A spin-6 Bose gas with collision energies 0, 6, 5, 5, 3, 2, 1: bounds for all particle numbers

N bosons of spin f = 6 share one spatial mode, so each has 13 states. With n_F the number of pairs of total spin F = 0, 2, 4, 6, 8, 10, 12,
H = 6 n₂ + 5 n₄ + 5 n₆ + 3 n₈ + 2 n₁₀ + n₁₂.
Bound the ground-state energy E_N for every N, and the energy per pair e = lim 2E_N/N².

After allowing for any numerical error, bounds are rounded outwards (lower ones down, upper ones up), and the certificate's constant and x_F terms down.

The energy per pair is linear in the fractions x_F of pairs with each F, and any condensate bounds it from above. In one Zeeman state the x_F are squared Clebsch–Gordan coefficients, and the energies are about 1 for |6⟩, 1.478 for |5⟩, 1.928 for |4⟩, 2.601 for |3⟩, 2.843 for |2⟩, 3.100 for |1⟩ and 2.700 for |0⟩. The lowest has x = (0, 0, 0, 0, 0, 0, 1). Among all superpositions of two Zeeman states, the following have the two lowest interior minima. The state √p |5⟩ + √(1 − p) |4⟩ has (34/23) p² + (5899/3059) (1 − p)² + (56/23) p(1 − p), which is 32098/22793 ≤ 1.408240 at p = 725/991. The state √p |4⟩ + √(1 − p) |3⟩ has at most (5899/3059) p² + 2.6010423 (1 − p)² + (8608/3059) p(1 − p), which is at most 1.769926 at p = 0.696. A search over all 13 amplitudes finds nothing below the best of these, so e ≤ 1.000000, with x ≈ (0, 0, 0, 0, 0, 0, 1.000).

For k = 1, …, 12, the rank-k multipole's square, N + 2 Σ R_k(F) n_F with the 6j symbol R_k(F) = 13{6 6 F; 6 6 k}, isn't negative. So G_k = Σ R_k(F) x_F ≥ −1/(N − 1), which tends to 0. Minimizing over the x_F under such conditions bounds e from below. Start from e ≥ 0 at x₀ = 1, and each time impose the violated one that gains most. Only the closest runners-up are named, and bounds come from the unrounded minima.
1. G₁₁ = (−208012 x₀ + 100947 x₄ + 42504 x₆ + 5566 x₈ + 208 x₁₀ + x₁₂)/208012 is −1 there. Imposing G₁₁ ≥ 0 gives e ≥ 0.999995, at x₀ ≈ 0.000005 and x₁₂ ≈ 0.999995. In its place, G₉ (which was −1.0) would give 0.999557, G₇ (which was −1.0) would give 0.989886 and G₅ (which was −1.0) would give 0.915384.
All 12 now hold. As Σ x_F = 1,
6 x₂ + 5 x₄ + 5 x₆ + 3 x₈ + 2 x₁₀ + x₁₂ ≥ 0.9999951 + G₁₁ + 0.0000049 x₀ + 5.0000049 x₂ + 3.5147107 x₄ + 3.7956705 x₆ + 1.9732468 x₈ + 0.9990049 x₁₀,
so for every N, 0.9999951 N(N − 1) − N ≤ 2E_N ≤ N(N − 1). This certificate is rounded.

Before rounding, the two sides agree within 10⁻⁵, so no condensate beats the best one found by more than that, while the mean over all pair states is 258/91. Unrounded, the best condensate has, for k ≤ 8, G₁ ≈ 0.86, G₂ ≈ 0.63, G₃ ≈ 0.39, G₄ ≈ 0.21, G₅ ≈ 0.092, G₆ ≈ 0.034, G₇ ≈ 0.010, G₈ ≈ 0.0024.

At finite N, the bounds on E_N are:
N | ≥ (same certificate) | ≥ (linear program at this N) | ≤ (diagonalization) | ≤ (condensate)
4 | 3.9 | 3.9 | 6.0 | 6.0
5 | 7.4 | 7.4 | 10.0 | 10.0
6 | 11.9 | 11.9 | 15.0 | 15.0
8 | 23.9 | 23.9 | 28.0 | 28.0
9 | 31.4 | 31.4 | 36.0 | 36.0